Choosing operators to bound an observable: 5 electrons in 4 orbitals of NC···Cl···H with Cl 2.47 Å from C and 1.56 Å from H

The reacting complex NC···Cl···H, with Cl 2.47 Å from C and 1.56 Å from H, in a straight line. We keep 5 electrons in 4 atom-centred combinations of ROHF/cc-pVDZ orbitals of the doublet, and freeze the other 26. They are 1 = sp(Cl→H), 2 = s(H), 3 = p(Cl), 4 = sp(C).

Let a_p and b_p remove an up and a down electron from orbital p, and E_pq = a_p†a_q + b_p†b_q. Then H = Σ h_pq E_pq + ½ Σ (pq|rs) (E_pq E_rs − δ_qr E_ps) is defined by these rounded integrals, with h_pq = h_qp and (pq|rs) = (qp|rs) = (rs|pq). Any others are set to zero. That can drop small repulsion integrals, apart from their mean field, which we add to h. With that and the rounding, this H is only a model of the active space. Energies are in millihartree.
h11 = −2247, h22 = −1672, h33 = −2066, h44 = −1505, h12 = −218, h14 = 78, h24 = −12
(11|11) = 625, (11|22) = 386, (11|33) = 497, (11|44) = 241, (22|22) = 744, (22|33) = 297, (22|44) = 147, (33|33) = 525, (33|44) = 242, (44|44) = 661
(12|12) = 11, (13|13) = 38, (14|14) = 2, (23|23) = 2, (34|34) = 3
(11|12) = 9, (11|14) = 9, (22|12) = 19, (22|14) = 6, (22|24) = −3, (33|12) = −6, (33|14) = 6, (44|12) = −11, (44|24) = −10
(13|34) = −3

E₀ is the lowest energy of this finite-basis H for 5 electrons with total spin 1/2. ⟨H⟩ is linear in the moments γ_pq = ⟨E_pq⟩ and Γ(pq|rs) = ⟨E_pq E_rs⟩ − δ_qr γ_ps, the spin-free one- and two-electron reduced density matrices (RDMs). As H is real, we can take the state to be real, with γ_pq = γ_qp and Γ(pq|rs) = Γ(rs|pq) = Γ(qp|sr). Minimizing ⟨H⟩ over all values of the moments that meet a chosen set of necessary conditions is a semidefinite program, and gives a lower bound (the variational 2-RDM method, or bootstrap).

Our operators are the excitations E_pq, the triplet excitations M_pq = √6 b_p†a_q, the singlet pairs S_pq = b_q a_p + b_p a_q, the triplet pairs T_pq = √6 a_q a_p, the hole pairs S† and T†, and c_p = √2 a_p and c†. The square roots only clear fractions. Averaging a state over all directions of its spin leaves γ and Γ unchanged, so we always do so, for trial states too. Then γ and Γ determine the averages of our operators' products. Normal ordering gives
⟨E_pq†E_rs⟩ = δ_pr γ_qs + Γ(qp|rs)
⟨S_pq†S_rs⟩ = Γ(pr|qs) + Γ(ps|qr)
⟨T_pq†T_rs⟩ = Γ(pr|qs) − Γ(ps|qr)
For holes, add 2δ_pq w_rs + 2δ_rs w_pq − δ_ps w_rq − δ_rq w_ps to each Γ(pq|rs), where w = δ − γ.

The N-representability conditions that we impose are:
- Sum rules, two for the number of electrons and one for the total spin: Σ γ_pp = 5, Σ_r Γ(pq|rr) = 4γ_pq and Σ Γ(pq|qp) = −4.
- Box bounds: 0 ≤ γ_pp ≤ 2, 0 ≤ Γ(pp|qq) ≤ 4, and any other γ is within ±1 and Γ within ±2.
- ⟨A†A⟩ ≥ 0 for each single operator A above.
- The square O†O has ⟨O†O⟩ ≥ 0 for every real combination O of the operators in a chosen basis, so that their moment matrix ⟨A†B⟩ is positive semidefinite. It has a block for each type of operator, and the constant 1 counts as type E. Complete blocks give the P (S, T), Q (S†, T†) and G (E, M) conditions.

This H is small enough to diagonalize, so we do that first. To make a trial state, we take the main kets of the exact lowest state, and optimize and round their amplitudes. This trial state, which we don't normalize, gives an upper bound. In its kets, pq creates the singlet pair a_p†b_q† + a_q†b_p†, pp creates a_p†b_p†, and a lone p creates a_p†.
ψ = 100|11 33 4⟩ + 94|12 33 4⟩ + 53|22 33 4⟩ + 23|11 33 2⟩ + 18|33 44 2⟩ + 17|33 44 1⟩ − 12|14 33 2⟩ − 11|22 33 1⟩ − 2|11 22 4⟩
Its energy is U ≈ −6586.960, and its correlation energy, counted from the determinant of its most occupied natural orbitals, is 23. The orbitals hold 1.22, 0.79, 2.00 and 1.00 electrons, each rounded separately. By the gap we mean U minus the lower bound, and by a gain or loss a rise or fall of the lower bound. We also solve with complete blocks beforehand, and use that bound and E₀ to judge our progress and decide when to stop.

We want to bound X = γ44 in the lowest state with this number and spin. It is the number of electrons in orbital 4, and is 0.9989 in ψ. That lowest state has ⟨H⟩ ≤ U, so we add that to the conditions, and find the least and the greatest X that they allow. We start from 21 operators, add 7 by a greedy search for the energy's bound, and drop 10 that add little to it. That gives this basis:
Block E: all but E13, E23, E31, E32, E34, E43 and E44
Block M: M11, M12, M21, M22
Block S†: S11†, S14†, S22†, S33†

We first find the interval that complete blocks allow, so that we can stop if ours gets nearly as narrow. At each step we look for single operators or groups of up to three that would rule out the solution at either end, and shortlist them by cheap estimates that use ψ. We try each candidate by solving for both ends again, and keep the one that narrows the interval most per operator. Those that we show or work through are picked afterwards: the winner, the best for each end and for the energy, and a sample that favours the better ones. We give each with the lowest eigenvalue that its block would have at each end's solution, and with what it would gain for the energy's own lower bound. The ends are rounded outwards, and their rises and falls follow from the rounded ends. Choices are made before rounding, and ties or very near ties are broken arbitrarily. Gains, losses and computed bounds follow from the rounded gaps, so a very small gain or loss shows as zero. Moments, matrix entries, weights and other diagnostics are each rounded from unrounded values, so they can disagree in the last digits, or show as zero when small. Numbers are computed in floating point unless they are called proved. Proved bounds are also rounded outwards, and the proof rounds U up. By the minimizer we mean the optimal moments, taken near their analytic centre if they aren't unique.

Step 1. Now 0.871 ≤ X ≤ 1.279, and the gap is 26.39. We try 15 candidates, and show 6.
The solution with the greatest X has Γ(34|34) = −2 (0.00 in ψ; coefficient 3 in ⟨H⟩, counting every term with this moment), γ33 = 1.58, γ44 = 1.28, Γ(33|33) = 1.17 and Γ(44|44) = 0.56. For O = S33† + S44†,
⟨O†O⟩ = [4 − 4γ33 + 2Γ(33|33)] + [4 − 4γ44 + 2Γ(44|44)] + 4Γ(34|34) = 0.02 + 0.00 − 8.00 = −7.98, against 0.08 in ψ.
add | eigenvalue at the least X | at the greatest | rise of the least X | fall of the greatest | gain for the energy
E31, E34 | −1.5 | −1.2 | 0.030 | 0.041 | 9.70
M42 | −0.23 | −0.43 | 0.009 | 0.033 | 0.81
S12† | −0.032 | −0.066 | 0.000 | 0.011 | 0.04
S24† | −0.084 | −0.16 | 0.002 | 0.015 | 0.04
S44† | −3.8 | −4.0 | 0.026 | 0.110 | 10.94
T13†, T34† | −1.5 | −0.78 | 0.030 | 0.026 | 9.05
We keep S44†, which puts a singlet pair into sp(C).

Step 2. Now 0.897 ≤ X ≤ 1.169, and the gap is 15.45. We try 12 candidates, and show 9.
The solution with the greatest X has Γ(13|34) = 2 (0.21 in ψ; coefficient −6 in ⟨H⟩). For A = S13† and B = S34†,
⟨A†A⟩ = 2 − γ11 − γ33 + Γ(11|33) + Γ(13|31) = 0
⟨A†B⟩ = −γ14 + Γ(13|34) + Γ(14|33) = 1.75, ⟨B†B⟩ = 2 − γ33 − γ44 + Γ(33|44) + Γ(34|43) = 0
So O = A − B has ⟨O†O⟩ = −3.5, against less than 0.01 in ψ.
add | at the least | at the greatest | rise | fall | energy
E31, E34 | −1.6 | −1.4 | 0.046 | 0.080 | 10.42
M14, M33 | −3.6 | −3.1 | 0.045 | 0.076 | 10.09
M33 | −2.2 | −1.6 | 0.000 | 0.003 | 0.00
M41 | −0.18 | −0.49 | 0.002 | 0.037 | 0.25
M42 | −0.13 | −0.34 | 0.006 | 0.041 | 0.49
M44 | −0.076 | −0.35 | 0.013 | 0.054 | 1.47
S13†, S34† | −1.6 | −1.8 | 0.046 | 0.093 | 10.60
S24† | −0.041 | −0.12 | 0.001 | 0.017 | 0.33
T13†, T34† | −1.6 | −1.0 | 0.045 | 0.063 | 10.20
We keep S13† and S34†.

Step 3. Now 0.9435 ≤ X ≤ 1.0758, and the gap is 4.85. We try 16 candidates, and show 8.
The solution with the least X has Γ(13|32) = 0 (−0.91 in ψ; coefficient 0 in ⟨H⟩). For A = T13† and B = T23†,
⟨A†A⟩ = 6 − 3γ11 − 3γ33 + Γ(11|33) − Γ(13|31) = 0
⟨A†B⟩ = −3γ12 + Γ(12|33) − Γ(13|32) = −0.89, ⟨B†B⟩ = 6 − 3γ22 − 3γ33 + Γ(22|33) − Γ(23|32) = 0.01
So O = A + B has ⟨O†O⟩ = −1.8, against 0 in ψ.
add | at the least | at the greatest | rise | fall | energy
E31, E32 | −0.88 | −0.83 | 0.0000 | 0.0000 | 0.00
M14 | −0.0067 | −0.010 | 0.0011 | 0.0027 | 0.09
M44 | −0.040 | −0.14 | 0.0144 | 0.0328 | 1.59
S24, S44 | −0.042 | 0.15 | 0.0056 | 0.0000 | 0.00
S12† | −0.034 | −0.051 | 0.0003 | 0.0045 | 0.14
T12†, T14† | −0.031 | −0.11 | 0.0012 | 0.0163 | 0.15
T12†, T24† | −0.032 | −0.12 | 0.0018 | 0.0197 | 0.25
T13†, T23† | −0.88 | −0.78 | 0.0000 | 0.0000 | 0.00
We keep M44, which flips the spin in sp(C).

Step 4. Now 0.9579 ≤ X ≤ 1.0430, and the gap is 3.26. We try 14 candidates, and show 8.
The solution with the least X has Γ(13|32) = 0 (−0.91 in ψ; coefficient 0 in ⟨H⟩). For A = S13† and B = S23†,
⟨A†A⟩ = 2 − γ11 − γ33 + Γ(11|33) + Γ(13|31) = 0
⟨A†B⟩ = −γ12 + Γ(12|33) + Γ(13|32) = 0.89, ⟨B†B⟩ = 2 − γ22 − γ33 + Γ(22|33) + Γ(23|32) = 0
So O = A − B has ⟨O†O⟩ = −1.8, against 0 in ψ.
add | at the least | at the greatest | rise | fall | energy
M14 | −0.054 | −0.048 | 0.0059 | 0.0039 | 0.54
M41 | −0.049 | −0.16 | 0.0018 | 0.0111 | 0.28
S14, S44 | −0.053 | 0.043 | 0.0120 | 0.0000 | 0.03
S23† | −0.90 | −0.81 | 0.0000 | 0.0000 | 0.00
S24† | −0.050 | −0.069 | 0.0020 | 0.0059 | 0.35
T12†, T14† | −0.023 | −0.040 | 0.0017 | 0.0056 | 0.21
T12†, T24† | −0.015 | −0.030 | 0.0014 | 0.0052 | 0.20
T13†, T34† | −0.0011 | −0.039 | 0.0001 | 0.0062 | 0.13
We keep M41, which moves an electron from sp(Cl→H) to sp(C) and flips its spin.

Step 5. Now 0.9597 ≤ X ≤ 1.0319, and the gap is 2.984. We try 15 candidates, and show 9.
The solution with the least X has Γ(13|32) = 0 (−0.91 in ψ; coefficient 0 in ⟨H⟩), γ11 = 1.23, γ12 = 0.89, γ22 = 0.81, Γ(13|31) = −1.23 and Γ(23|32) = −0.81. For O = E31 − E32,
⟨O†O⟩ = [γ11 + Γ(13|31)] + [γ22 + Γ(23|32)] − 2[γ12 + Γ(13|32)] = 0.00 + 0.00 − 1.78 = −1.78, against less than 0.01 in ψ.
add | at the least | at the greatest | rise | fall | energy
E31, E32 | −0.89 | −0.89 | 0.0000 | 0.0000 | 0.000
M14 | −0.043 | −0.038 | 0.0054 | 0.0029 | 0.827
M24 | −0.031 | −0.041 | 0.0050 | 0.0027 | 0.866
M33 | −2.5 | −2.4 | 0.0000 | 0.0000 | 0.008
M42 | −0.011 | −0.0066 | 0.0004 | 0.0005 | 0.043
S12, S44 | −0.011 | 0.18 | 0.0003 | 0.0000 | 0.000
S14, S44 | −0.048 | 0.021 | 0.0111 | 0.0000 | 0.175
S22, S44 | −0.043 | 0.15 | 0.0021 | 0.0000 | 0.000
T12, T24 | −0.0065 | −0.023 | 0.0002 | 0.0031 | 0.607
We keep M14, which moves an electron from sp(C) to sp(Cl→H) and flips its spin.

Step 6. Now 0.9651 ≤ X ≤ 1.0290, and the gap is 2.157. We try 13 candidates, and show 8.
The solution with the least X has γ24 = 0.09 (0.02 in ψ; coefficient −24 in ⟨H⟩) and Γ(24|24) = −0.09 (−0.01 in ψ; coefficient 0 in ⟨H⟩). For A = S44†, B = S24† and C = S22†,
⟨A†A⟩ = 4 − 4γ44 + 2Γ(44|44) = 0.157
⟨A†B⟩ = −2γ24 + 2Γ(24|44) = −0.251, ⟨B†B⟩ = 2 − γ22 − γ44 + Γ(22|44) + Γ(24|42) = 0.51
⟨A†C⟩ = 2Γ(24|24) = −0.177, ⟨B†C⟩ = −2γ24 + 2Γ(22|24) = −0.15, ⟨C†C⟩ = 4 − 4γ22 + 2Γ(22|22) = 1.12
So O = A + 0.5B + 0.2C has ⟨O†O⟩ = −0.023, against 0.044 in ψ.
add | at the least | at the greatest | rise | fall | energy
M33 | −2.5 | −2.4 | 0.0003 | 0.0001 | 0.053
M42 | −0.058 | −0.021 | 0.0027 | 0.0011 | 0.287
S14, S44 | −0.043 | 0.020 | 0.0098 | 0.0000 | 0.083
S22, S44 | −0.058 | 0.14 | 0.0032 | 0.0000 | 0.000
S24† | −0.023 | −0.026 | 0.0011 | 0.0023 | 0.295
T12, T14 | 0.020 | −0.0056 | 0.0000 | 0.0002 | 0.000
T13†, T23† | −0.89 | −0.91 | 0.0000 | 0.0000 | 0.000
T13†, T34† | −0.011 | −0.024 | 0.0011 | 0.0030 | 0.217
We keep S14 and S44.

Step 7. Now 0.9749 ≤ X ≤ 1.0290, and the gap is 2.074. We try 16 candidates, and show 10.
The solution with the least X has Γ(23|32) = −0.8038 (−0.785 in ψ; coefficient 2 in ⟨H⟩), γ22 = 0.8038, γ33 = 2.00 and Γ(23|23) = −0.034. For O = E32 + 0.03 E23,
⟨O†O⟩ = [γ22 + Γ(23|32)] + 0.0009[γ33 + Γ(23|32)] + 0.06Γ(23|23) = 0.00000 + 0.00108 − 0.00204 = −0.00096, against 0.00063 in ψ.
add | at the least | at the greatest | rise | fall | energy
E23, E32 | −0.00094 | −0.0016 | 0.0002 | 0.0005 | 0.028
M24 | −0.030 | −0.017 | 0.0034 | 0.0016 | 0.279
M33 | −2.5 | −2.4 | 0.0002 | 0.0001 | 0.047
M42 | −0.046 | −0.021 | 0.0015 | 0.0011 | 0.257
S24 | −0.020 | −0.013 | 0.0029 | 0.0016 | 0.311
S23† | −0.89 | −0.86 | 0.0000 | 0.0000 | 0.000
S24† | −0.020 | −0.026 | 0.0012 | 0.0023 | 0.272
T12, T14 | −0.00089 | −0.0056 | 0.0001 | 0.0002 | 0.000
T12, T14, T24 | −0.0039 | −0.0061 | 0.0005 | 0.0005 | 0.016
T13†, T34† | −0.0010 | −0.024 | 0.0000 | 0.0030 | 0.177
We keep M24, which moves an electron from sp(C) to s(H) and flips its spin.

Step 8. Now 0.9783 ≤ X ≤ 1.0274, and the gap is 1.795. We try 16 candidates, and show 8.
The solution with the greatest X has γ44 = 1.027 (0.999 in ψ). For A = S44†, B = S24† and C = S11†,
⟨A†A⟩ = 4 − 4γ44 + 2Γ(44|44) = 0.053
⟨A†B⟩ = −2γ24 + 2Γ(24|44) = −0.174, ⟨B†B⟩ = 2 − γ22 − γ44 + Γ(22|44) + Γ(24|42) = 0.45
⟨A†C⟩ = 2Γ(14|14) = 0.023, ⟨B†C⟩ = 2Γ(12|14) = −0.20, ⟨C†C⟩ = 4 − 4γ11 + 2Γ(11|11) = 0.37
So O = A + 0.4B + 0.2C has ⟨O†O⟩ = −0.022, against 0.013 in ψ.
add | at the least | at the greatest | rise | fall | energy
E31, E32 | −0.90 | −0.89 | 0.0000 | 0.0000 | 0.000
M33 | −2.5 | −2.4 | 0.0000 | 0.0001 | 0.006
M42 | −0.0031 | −0.0082 | 0.0003 | 0.0013 | 0.160
S11, S12 | −0.076 | −0.068 | 0.0028 | 0.0028 | 0.381
S24 | −0.020 | −0.011 | 0.0021 | 0.0015 | 0.330
S23† | −0.89 | −0.87 | 0.0000 | 0.0000 | 0.000
S24† | −0.0045 | −0.025 | 0.0002 | 0.0035 | 0.203
T13†, T34† | −0.0021 | −0.027 | 0.0000 | 0.0031 | 0.133
We keep S24†, which puts a singlet pair into s(H) and sp(C).

Step 9. Now 0.9785 ≤ X ≤ 1.0239, and the gap is 1.592. We try 13 candidates, and show 7.
The solution with the least X has Γ(44|44) = 0.0245 (0.036 in ψ), Γ(11|44) = 1.171, Γ(12|42) = 0.037, Γ(14|41) = −0.435, Γ(14|44) = −0.0948, Γ(22|22) = 0.17 and Γ(24|24) = −0.0267. For O = S44 + 0.25 S14 + 0.1 S22,
⟨O†O⟩ = 2Γ(44|44) + 0.0625[Γ(11|44) + Γ(14|41)] + 0.02Γ(22|22) + Γ(14|44) + 0.4Γ(24|24) + 0.1Γ(12|42) = 0.0490 + 0.0460 + 0.0034 − 0.0948 − 0.0107 + 0.0037 = −0.0034, against 0.0038 in ψ.
add | at the least | at the greatest | rise | fall | energy
E23, E32 | −0.0010 | −0.0019 | 0.0002 | 0.0004 | 0.027
M33 | −2.5 | −2.5 | 0.0000 | 0.0000 | 0.003
M42 | −0.0032 | −0.013 | 0.0004 | 0.0019 | 0.098
S22 | −0.0032 | 0.0020 | 0.0006 | 0.0000 | 0.074
S24 | −0.020 | −0.0046 | 0.0027 | 0.0003 | 0.236
S12† | −0.069 | −0.069 | 0.0009 | 0.0000 | 0.026
T13†, T34† | −0.0032 | −0.022 | 0.0001 | 0.0012 | 0.014
We keep S24, which takes a singlet pair from s(H) and sp(C).

Step 10. Now 0.9812 ≤ X ≤ 1.0236, and the gap is 1.356. We try 13 candidates, and show 7.
The solution with the greatest X has Γ(23|23) = −0.05 (−0.01 in ψ; coefficient 2 in ⟨H⟩). For A = S33†, B = S22† and C = S12†,
⟨A†A⟩ = 4 − 4γ33 + 2Γ(33|33) = 0.01
⟨A†B⟩ = 2Γ(23|23) = −0.100, ⟨B†B⟩ = 4 − 4γ22 + 2Γ(22|22) = 1.20
⟨A†C⟩ = 2Γ(13|23) = 0, ⟨B†C⟩ = −2γ12 + 2Γ(12|22) = −1.18, ⟨C†C⟩ = 2 − γ11 − γ22 + Γ(11|22) + Γ(12|21) = 1.20
So O = A + 0.7B + 0.6C has ⟨O†O⟩ = −0.10, against 0.015 in ψ.
add | at the least | at the greatest | rise | fall | energy
M33 | −2.5 | −2.5 | 0.0001 | 0.0001 | 0.016
M42 | −0.0050 | −0.019 | 0.0013 | 0.0028 | 0.250
S11 | −0.00089 | −0.0023 | 0.0004 | 0.0004 | 0.055
S11, S12 | −0.018 | −0.011 | 0.0012 | 0.0018 | 0.165
S22 | −0.00071 | −0.0032 | 0.0002 | 0.0003 | 0.039
S12† | −0.045 | −0.077 | 0.0001 | 0.0004 | 0.025
T13†, T34† | −0.0023 | −0.028 | 0.0000 | 0.0028 | 0.120
We keep M42, which moves an electron from s(H) to sp(C) and flips its spin.

Step 11. Now 0.9825 ≤ X ≤ 1.0208, and the gap is 1.106. We try 14 candidates, and show 7.
The solution with the least X has Γ(24|24) = −0.0199 (−0.011 in ψ; coefficient 0 in ⟨H⟩), Γ(44|44) = 0.026 (0.036 in ψ), Γ(11|11) = 0.619, Γ(12|12) = 0.305, Γ(14|14) = 0.019 and Γ(22|22) = 0.174. For O = S22 + S44 − 0.5 S11,
⟨O†O⟩ = 2Γ(22|22) + 2Γ(44|44) + 0.5Γ(11|11) + 4Γ(24|24) − 2Γ(12|12) − 2Γ(14|14) = 0.348 + 0.052 + 0.310 − 0.080 − 0.610 − 0.038 = −0.018, against 0.011 in ψ.
add | at the least | at the greatest | rise | fall | energy
E31, E32 | −0.90 | −0.90 | 0.0000 | 0.0000 | 0.000
S11 | −0.0010 | −0.0016 | 0.0004 | 0.0005 | 0.042
S11, S22 | −0.0095 | −0.0068 | 0.0020 | 0.0019 | 0.200
S12 | −0.000049 | −0.00081 | 0.0000 | 0.0003 | 0.001
S33 | −0.000009 | −0.000080 | 0.0000 | 0.0000 | 0.001
T13†, T23† | −0.90 | −0.90 | 0.0000 | 0.0000 | 0.000
T13†, T34† | −0.0029 | −0.022 | 0.0000 | 0.0014 | 0.011
We keep S11 and S22.

Step 12. Now 0.9845 ≤ X ≤ 1.0189, and the gap is 0.906. We try 11 candidates, and show 7.
The solution with the greatest X has Γ(23|23) = −0.05 (−0.01 in ψ; coefficient 2 in ⟨H⟩) and Γ(13|23) = 0 (0.012 in ψ; coefficient 0 in ⟨H⟩). For A = S33†, B = S12† and C = S22†,
⟨A†A⟩ = 4 − 4γ33 + 2Γ(33|33) = 0.01
⟨A†B⟩ = 2Γ(13|23) = 0, ⟨B†B⟩ = 2 − γ11 − γ22 + Γ(11|22) + Γ(12|21) = 1.19
⟨A†C⟩ = 2Γ(23|23) = −0.10, ⟨B†C⟩ = −2γ12 + 2Γ(12|22) = −1.18, ⟨C†C⟩ = 4 − 4γ22 + 2Γ(22|22) = 1.20
So O = A + 0.7B + 0.7C has ⟨O†O⟩ = −0.12, against 0.008 in ψ.
add | at the least | at the greatest | rise | fall | energy
E23, E32 | −0.00071 | −0.0019 | 0.0001 | 0.0004 | 0.024
E31, E32 | −0.90 | −0.90 | 0.0000 | 0.0000 | 0.000
E31, E34 | 0 | −0.0036 | 0.0000 | 0.0002 | 0.000
M33 | −2.5 | −2.5 | 0.0000 | 0.0000 | 0.001
S33 | −0.00046 | −0.00095 | 0.0002 | 0.0004 | 0.030
S12† | −0.055 | −0.071 | 0.0016 | 0.0005 | 0.156
T13†, T34† | −0.0011 | −0.020 | 0.0000 | 0.0011 | 0.016
We keep S12†, which puts a singlet pair into sp(Cl→H) and s(H).

Step 13. Now 0.9861 ≤ X ≤ 1.0184, and the gap is 0.750. We try 9 candidates, and show 7.
The solution with the greatest X has Γ(22|22) = 0.1653 (0.171 in ψ), Γ(24|24) = −0.0170 (−0.011 in ψ; coefficient 0 in ⟨H⟩), Γ(11|22) = 0.625, Γ(12|21) = 0.560, Γ(12|22) = 0.3111, Γ(14|24) = −0.0019 and Γ(44|44) = 0.064. For O = S22 − 0.5 S12 + 0.25 S44,
⟨O†O⟩ = 2Γ(22|22) + 0.25[Γ(11|22) + Γ(12|21)] + 0.125Γ(44|44) − 2Γ(12|22) + Γ(24|24) − 0.5Γ(14|24) = 0.3306 + 0.2963 + 0.0080 − 0.6222 − 0.0170 + 0.0010 = −0.0033, against 0.0020 in ψ.
add | at the least | at the greatest | rise | fall | energy
E13, E32 | −0.00083 | −0.0032 | 0.0002 | 0.0008 | 0.041
E31, E32 | −0.90 | −0.90 | 0.0000 | 0.0000 | 0.000
S12 | −0.0046 | −0.017 | 0.0006 | 0.0029 | 0.080
S33 | −0.00041 | −0.0010 | 0.0003 | 0.0007 | 0.050
S23† | −0.91 | −0.89 | 0.0000 | 0.0000 | 0.000
T13†, T23† | −0.90 | −0.90 | 0.0000 | 0.0000 | 0.000
T13†, T34† | −0.000061 | −0.019 | 0.0000 | 0.0032 | 0.049
We keep S12, which takes a singlet pair from sp(Cl→H) and s(H).

Step 14. Now 0.9867 ≤ X ≤ 1.0155, and the gap is 0.670. We try 8 candidates, and show 6.
The solution with the greatest X has γ14 = −0.222 (−0.208 in ψ; coefficient 156 in ⟨H⟩) and γ44 = 1.015 (0.999 in ψ). For A = T13† and B = T34†,
⟨A†A⟩ = 6 − 3γ11 − 3γ33 + Γ(11|33) − Γ(13|31) = 0
⟨A†B⟩ = 3γ14 + Γ(13|34) − Γ(14|33) = −0.010, ⟨B†B⟩ = 6 − 3γ33 − 3γ44 + Γ(33|44) − Γ(34|43) = 0.004
So O = A + 0.8B has ⟨O†O⟩ = −0.013, against 0.0002 in ψ.
add | at the least | at the greatest | rise | fall | energy
E13, E32 | −0.00063 | −0.0025 | 0.0001 | 0.0006 | 0.027
E31, E32 | −0.90 | −0.90 | 0.0000 | 0.0000 | 0.000
M33 | −2.5 | −2.5 | 0.0000 | 0.0000 | 0.000
S33 | −0.0010 | −0.0034 | 0.0004 | 0.0012 | 0.056
S23† | −0.91 | −0.89 | 0.0000 | 0.0000 | 0.000
T13†, T34† | −0.00045 | −0.0085 | 0.0000 | 0.0010 | 0.026
We keep S33, which takes a singlet pair from p(Cl).

Step 15. Now 0.9871 ≤ X ≤ 1.0143, and the gap is 0.614. We try 7 candidates.
The solution with the greatest X has γ14 = −0.223 (−0.208 in ψ; coefficient 156 in ⟨H⟩) and γ44 = 1.014 (0.999 in ψ). For A = T13† and B = T34†,
⟨A†A⟩ = 6 − 3γ11 − 3γ33 + Γ(11|33) − Γ(13|31) = 0
⟨A†B⟩ = 3γ14 + Γ(13|34) − Γ(14|33) = −0.009, ⟨B†B⟩ = 6 − 3γ33 − 3γ44 + Γ(33|44) − Γ(34|43) = 0.004
So O = A + 0.8B has ⟨O†O⟩ = −0.012, against 0.0002 in ψ.
add | at the least | at the greatest | rise | fall | energy
E13, E32 | −0.00047 | −0.0015 | 0.0001 | 0.0004 | 0.022
E31, E32 | −0.90 | −0.90 | 0.0000 | 0.0000 | 0.000
M33 | −2.5 | −2.5 | 0.0000 | 0.0000 | 0.000
S13, S23 | −0.82 | −0.82 | 0.0000 | 0.0000 | 0.000
S23† | −0.91 | −0.90 | 0.0000 | 0.0000 | 0.000
T13†, T23† | −0.90 | −0.90 | 0.0000 | 0.0000 | 0.000
T13†, T34† | −0.00053 | −0.0074 | 0.0000 | 0.0009 | 0.029
We keep T13† and T34†.

Step 16. Now 0.9871 ≤ X ≤ 1.0134, and the gap is 0.585. We try 7 candidates, and show 6.
The solution with the least X has γ24 = 0.053 (0.025 in ψ; coefficient −24 in ⟨H⟩), Γ(23|34) = 0 (−0.025 in ψ; coefficient 0 in ⟨H⟩), γ22 = 0.80, γ44 = 0.99, Γ(23|32) = −0.80 and Γ(34|43) = −0.99. For O = E32 − E34,
⟨O†O⟩ = [γ22 + Γ(23|32)] + [γ44 + Γ(34|43)] − 2[γ24 + Γ(23|34)] = 0.000 + 0.000 − 0.106 = −0.106, against less than 0.001 in ψ.
add | at the least | at the greatest | rise | fall | energy
E13, E32 | −0.00045 | −0.0014 | 0.0001 | 0.0003 | 0.017
E31, E32 | −0.90 | −0.90 | 0.0000 | 0.0000 | 0.000
E32, E34 | −0.052 | −0.0070 | 0.0000 | 0.0000 | 0.000
M33 | −2.5 | −2.5 | 0.0000 | 0.0000 | 0.000
S23† | −0.91 | −0.90 | 0.0000 | 0.0000 | 0.000
T23† | −0.90 | −0.90 | 0.0000 | 0.0000 | 0.000
We keep E13 and E32.

We have added 21 operators. We stop here to keep the program small. A greedy search for the energy's bound, in which we allow larger groups, would have added M13, M14, M24, M31, M32, M33, M34, M41, M42, M44, S11, S12, S14, S22, S33, S44, S12†, S23†, S24†, S34† and S44† instead.
basis | least X | greatest X | energy's gap
chosen for X | 0.9872 | 1.0131 | 0.568
chosen for the energy | 0.9875 | 1.0123 | 0.523
complete | 0.9880 | 1.0114 | 0.486

For a proof, we bound H + fX from below with our basis, where 1/|f| is about the multiplier of the energy condition at each end. The certificates, rounded to rational numbers and verified in exact arithmetic, prove that in every state with this number and spin:
⟨H⟩ + 90X ≥ −6498.110, so ⟨H⟩ ≤ −6586.959 gives X ≥ 0.9872.
⟨H⟩ − 83X ≥ −6671.044, so ⟨H⟩ ≤ −6586.959 gives X ≤ 1.0131.
So we have proved 0.9872 ≤ X ≤ 1.0131 in the lowest state of this H with this number and spin. The exact state from our earlier diagonalization has X ≈ 0.9985.